Three electrons on a sphere around a monopole

Three electrons move on a continuous sphere of radius R = 0.5 bohr, pierced evenly by three flux quanta (all Landau levels, no Zeeman term). In units of R and ħ²/mR², and with kinetic momenta π, H = Σ½πᵢ² + ΣV over three pairs, with V = 0.5/r along the chord r. E is the lowest level with S = 3/2, L = 3/2.

Bounds are rounded outwards (lower ones down, upper ones up). Gaps come from the printed numbers.

Shells l = 3/2, 5/2, 7/2, 9/2, … have energies 0.75, 3.25, 6.75, 11.25, … This symmetry first occurs in the configuration (3/2)³, and has 1, 1, 2, 1, 1, 3, 2, … multiplets at kinetic energies 2.25, 4.75, 7.25, 8.25, 9.75, 10.75, 13.25, … So r ≤ 2 gives E ≥ 2.25 + 3 × 0.25 = 3.

In Legendre polynomials 1/r = ΣPₖ and r = 4/3 − (4/5)P₁ − (4/21)P₂ − (4/45)P₃ − … By exchange symmetry and angular momentum J, that state and the first of some other symmetries have these numbers of pairs.
pair | J | ⟨1/r⟩ = ⟨P₀⟩ + ⟨P₁⟩ + … | ⟨r⟩ | S = 3/2, L = 3/2 | S = 1/2, L = 3/2 | S = 1/2, L = 1/2 | S = 1/2, L = 5/2
(3/2)², antisymmetric | 0 | 1 − 3/5 + 1/5 − 1/35 = 4/7 | 16/9 | 1/2 | 5/4 | 0 | 0
(3/2)², antisymmetric | 2 | 1 − 3/25 − 3/25 − 1/175 = 132/175 | 2288/1575 | 5/2 | 1/4 | 3/2 | 3/2
(3/2)², symmetric | 1 | 1 − 11/25 + 1/25 + 3/175 = 108/175 | 176/105 | 0 | 9/20 | 3/2 | 7/10
(3/2)², symmetric | 3 | 1 + 9/25 + 1/25 + 1/1225 = 1716/1225 | 2288/2205 | 0 | 21/20 | 0 | 4/5
For S = 3/2, L = 3/2, first order is 2.25 + 0.5 × (0.2857 + 1.8857), so E ≤ 3.336. Bazley's V ≥ Π(ΠV⁻¹Π)⁻¹Π, with Π projecting on this configuration, puts 1/⟨r⟩ for ⟨1/r⟩, giving 2.25 + 0.5 × (0.2813 + 1.7209) ≈ 3.251. The untouched levels start at 4.75, so E ≥ 3.251.

Projecting V + c on all products under a kinetic cut leaves the others above cut − 3c. For example 1/(V + 14.9) ≈ 0.0650 − 0.00190P₁ − 0.00175P₂ − 0.00163P₃ − … Against Rayleigh–Ritz there, relative to the Coulomb shift 1.08:
cut | multiplets | c | lower | upper | gap | time
7.25 | 2 | 1.3 | 3.315 | 3.332 | 1.6% | 10 ms
9.75 | 5 | 2.1 | 3.3226 | 3.3283 | 0.53% | 30 ms
14.25 | 11 | 3.6 | 3.3250 | 3.3277 | 0.25% | 60 ms
21.25 | 23 | 5.9 | 3.32625 | 3.32717 | 0.085% | 90 ms
31.25 | 47 | 9.3 | 3.32666 | 3.32706 | 0.037% | 0.45 s
48.25 | 98 | 14.9 | 3.32684 | 3.32701 | 0.016% | 2.7 s
At the last cut c = 0 would give 3.32566. Altogether 3.32684 ≤ E ≤ 3.32701. In the trial state's main configurations, the projected (and trial) state has weight 0.998 (0.998) in (3/2)³ and 0.002 (0.002) in (3/2)²(5/2), and its pairs average P₁ ≈ −0.219 (−0.219), P₂ ≈ −0.065 (−0.065) and P₃ ≈ −0.005 (−0.005).

The same method encloses those other symmetries' lowest levels.
symmetry | first in | first order | lowest level | against E
S = 1/2, L = 3/2 | (3/2)³ | 2.25 + 0.5 × (0.7143 + 0.1886 + 0.2777 + 1.4709) ≈ 3.576 | [3.499, 3.519] | 0.17199 to 0.19216 above
S = 1/2, L = 1/2 | (3/2)³ | 2.25 + 0.5 × (1.1314 + 0.9257) ≈ 3.279 | [3.27349, 3.27386] | 0.05298 to 0.05352 below
S = 1/2, L = 5/2 | (3/2)³ | 2.25 + 0.5 × (1.1314 + 0.4320 + 1.1207) ≈ 3.592 | [3.523, 3.536] | 0.19599 to 0.20916 above